Bounds on ground-state correlations in the spinless t–V model on a chain with triangles and five sites per cell at n = 4/5

Spinless fermions move on an infinite one-dimensional lattice with sites A, B, C, D and E in each cell. Each cell's bonds, with the far end's cell offset in brackets, are of four types:
  α: A–B, C–E
  β: A–D, C–D
  γ: B–D, D–E
  δ: E–B(1)
Coordination numbers are 2 for A and C, 3 for B and E, and 4 for D.

  H = Σ_bonds [−t T_ij + V n_i n_j],

with T_ij = c†_i c_j + h.c. and n_i = c†_i c_i. Here t = 1 and V = 6. There are n = 4/5 fermions per site, or 4 per cell, and e is the ground-state energy per site. What can be proved about ⟨n(A0) n(B0)⟩ and ⟨T(B0,D0)⟩ and about other local means, in any ground state averaged over the translations and point symmetries of H? Sites are named by position, so B1 is site B of cell 1.

Bounds and proved ranges are rounded outwards (lower ends down, upper ends up), and a tiny safety margin can shift even round values. Percentages come from the printed numbers.

The state's expectation values (moments) have the given density, and obey four more kinds of constraint. Minimizing and maximizing a mean over all symmetric moments that do so is a semidefinite program, whose dual certifies the range.

Positivity: ⟨O†O⟩ ≥ 0 for every O on one bond, and for all linear combinations of the following. Operators are taken from windows: those of radius 0 to 4, counted in bonds, around the sites E0 B1 hold 2, 6, 10, 12 and 16 sites. The largest supplies c_i. That of radius 2 supplies n_i; c†_i c_j; c_i c_j; ñ_i c_j. Here a pair i, j is a bond; ñ_i = n_i − ½. Adjoints are included. Positivity is also imposed for all O on the sites A0 B0 C0 D0 E0 B1. These involve 725 moments and give e ≥ 3.514203.

Energy: a ground state lies below every trial state. Uncorrelated sites, filled at random, have energy 5.376. A Hartree–Fock state with about equal densities on equivalent sites gives e ≤ 3.514361. A matrix-product state of bond dimension 9 gives e ≤ 3.514211. So the moments' energy is held below 3.514211.

Stationarity: ⟨[H, O]⟩ = 0 for every number-conserving O. A search among O of low degree gave 34 independent equations with no new moments, raising the bound to 3.514204. Of four simple examples, the three most violated without stationarity follow.
O = c†_i c_j − h.c., with i = D1, j = B1, gives after merging equivalent terms
  −2⟨n(B1)⟩ + 2⟨n(D1)⟩ − ⟨T(A1,B1)⟩ + ⟨T(A1,D1)⟩ − ⟨T(B1,C1)⟩ − ⟨T(B1,E1)⟩ + ⟨T(E0,D1)⟩ + 6⟨n(C1) T(B1,D1)⟩ + 6⟨n(B1) T(D1,E1)⟩ − 6⟨n(E0) T(B1,D1)⟩ = 0.
From the best trial state's unrounded means these terms are about −1.96, 0.10, 0.02, 0.13, 0.02, 0.04, −0.02, 1.65, 1.65 and −1.63, which cancel to two decimals. Without stationarity, the moments found at the lowest and highest ⟨n(A0) n(B0)⟩ make it 0.02 and −0.02.
O = n_k c†_i c_j − h.c., with i = D1, j = B1, k = A1, gives after merging equivalent terms
  −2⟨n(A1) n(B1)⟩ + 2⟨n(A1) n(D1)⟩ − ⟨n(A1) T(B1,C1)⟩ + ⟨n(B1) T(A1,D1)⟩ − ⟨n(D1) T(A1,B1)⟩ − ⟨n(A1) T(B1,E1)⟩ + ⟨n(A1) T(E0,D1)⟩ + 6⟨n(A1) n(C1) T(B1,D1)⟩ + 6⟨n(A1) n(E1) T(B1,D1)⟩ − 6⟨n(E0) n(A1) T(B1,D1)⟩ = 0.
From the best trial state's unrounded means these terms are about −1.95, 0.09, 0.02, 0.13, 0.02, 0.04, −0.02, 1.65, 1.65 and −1.63, which cancel to two decimals. Without stationarity, the moments found at the lowest and highest ⟨n(A0) n(B0)⟩ make it 0.02 and −0.02.
O = c†_i c_j − h.c., with i = D0, j = A0, gives after merging equivalent terms
  −2⟨n(A0)⟩ + 2⟨n(D0)⟩ − ⟨T(A0,B0)⟩ − ⟨T(A0,C0)⟩ − ⟨T(A0,E0)⟩ + ⟨T(B0,D0)⟩ + 6⟨n(A0) T(C0,D0)⟩ + 6⟨n(E0) T(A0,D0)⟩ = 0.
From the best trial state's unrounded means these terms are about −1.9910, 0.0985, 0.0189, 0.0090, 0.0190, 0.2754, 0.7852 and 0.7850, which cancel to four decimals.

Stability: the state is a ground state of H − μN for some chemical potential μ, so ⟨O†[H − μN, O]⟩ ≥ 0. This is imposed for linear combinations of one-site operators from the window of radius 2. Since μ is unknown, they have to conserve N. For Hermitian O it is the sum rule ⟨[O, [H, O]]⟩ ≥ 0:
  O = n(A0) gives ⟨T(A0,B0)⟩ + ⟨T(A0,D0)⟩ ≥ 0.

The table has the proved ranges as constraints are added, and then as some are weakened again.
constraints | ⟨n(A0) n(B0)⟩ | ⟨T(B0,D0)⟩ | seconds
single bonds and energy | 0.9026 to 0.9897 | 0.1489 to 0.5302 | 0.1
positivity and energy | 0.9748 to 0.9759 | 0.2723 to 0.2785 | 4
+ stationarity | 0.9753 to 0.9754 | 0.2753 to 0.2755 | 3
+ stability | 0.9753 to 0.9754 | 0.2753 to 0.2755 | 3
no energy ceiling | 0.4999 to 0.9754 | −0.0916 to 0.3676 | 3
no energy ceiling and no stability | 0.4999 to 0.9754 | −0.3350 to 0.3676 | 3

With all constraints, the proved ranges are these, beside uncertified values.
mean | bonds apart | proved range | best trial state | mean field
⟨n(A0)⟩ | 0 | 0.9954 to 0.9955 | 0.9955 | 0.9955
⟨n(D0)⟩ | 0 | 0.0492 to 0.0493 | 0.0492 | 0.0488
⟨n(B0)⟩ | 0 | 0.9798 to 0.9799 | 0.9799 | 0.9801
⟨T(B0,D0)⟩ | 1 | 0.2753 to 0.2755 | 0.2754 | 0.2743
⟨T(E0,B1)⟩ | 1 | 0.0064 to 0.0066 | 0.0065 | 0.0064
⟨T(A0,B0)⟩ | 1 | −0.0190 to −0.0189 | −0.0189 | −0.0189
⟨T(A0,D0)⟩ | 1 | 0.1308 to 0.1309 | 0.1309 | 0.1310
⟨T(C0,B1)⟩ | 2 | 0.0013 to 0.0014 | 0.0013 | 0.0013
⟨T(A0,C0)⟩ | 2 | −0.0091 to −0.0090 | −0.0090 | −0.0090
⟨T(A0,E0)⟩ | 2 | −0.0190 to −0.0189 | −0.0189 | −0.0189
⟨n(A0) n(B0)⟩ | 1 | 0.9753 to 0.9754 | 0.9754 | 0.9756
⟨n(A0) n(D0)⟩ | 1 | 0.0447 to 0.0448 | 0.0447 | 0.0443
⟨n(E0) n(B1)⟩ | 1 | 0.9599 to 0.9600 | 0.9600 | 0.9606
⟨n(B0) n(D0)⟩ | 1 | 0.0292 to 0.0293 | 0.0292 | 0.0291
⟨n(A0) n(C0)⟩ | 2 | 0.9909 to 0.9910 | 0.9910 | 0.9910
⟨n(A0) n(E0)⟩ | 2 | 0.9753 to 0.9754 | 0.9754 | 0.9756

The ranges prove, for instance, ⟨n(A0)⟩ > ⟨n(D0)⟩, ⟨n(A0)⟩ > ⟨n(B0)⟩, ⟨n(B0)⟩ > ⟨n(D0)⟩ and ⟨T(B0,D0)⟩ > ⟨T(E0,B1)⟩. They exclude the mean-field value of 9 of these means. The energy itself is known to 0.00038% of the 1.861789 gained over the uncorrelated sites: 3.514204 ≤ e ≤ 3.514211.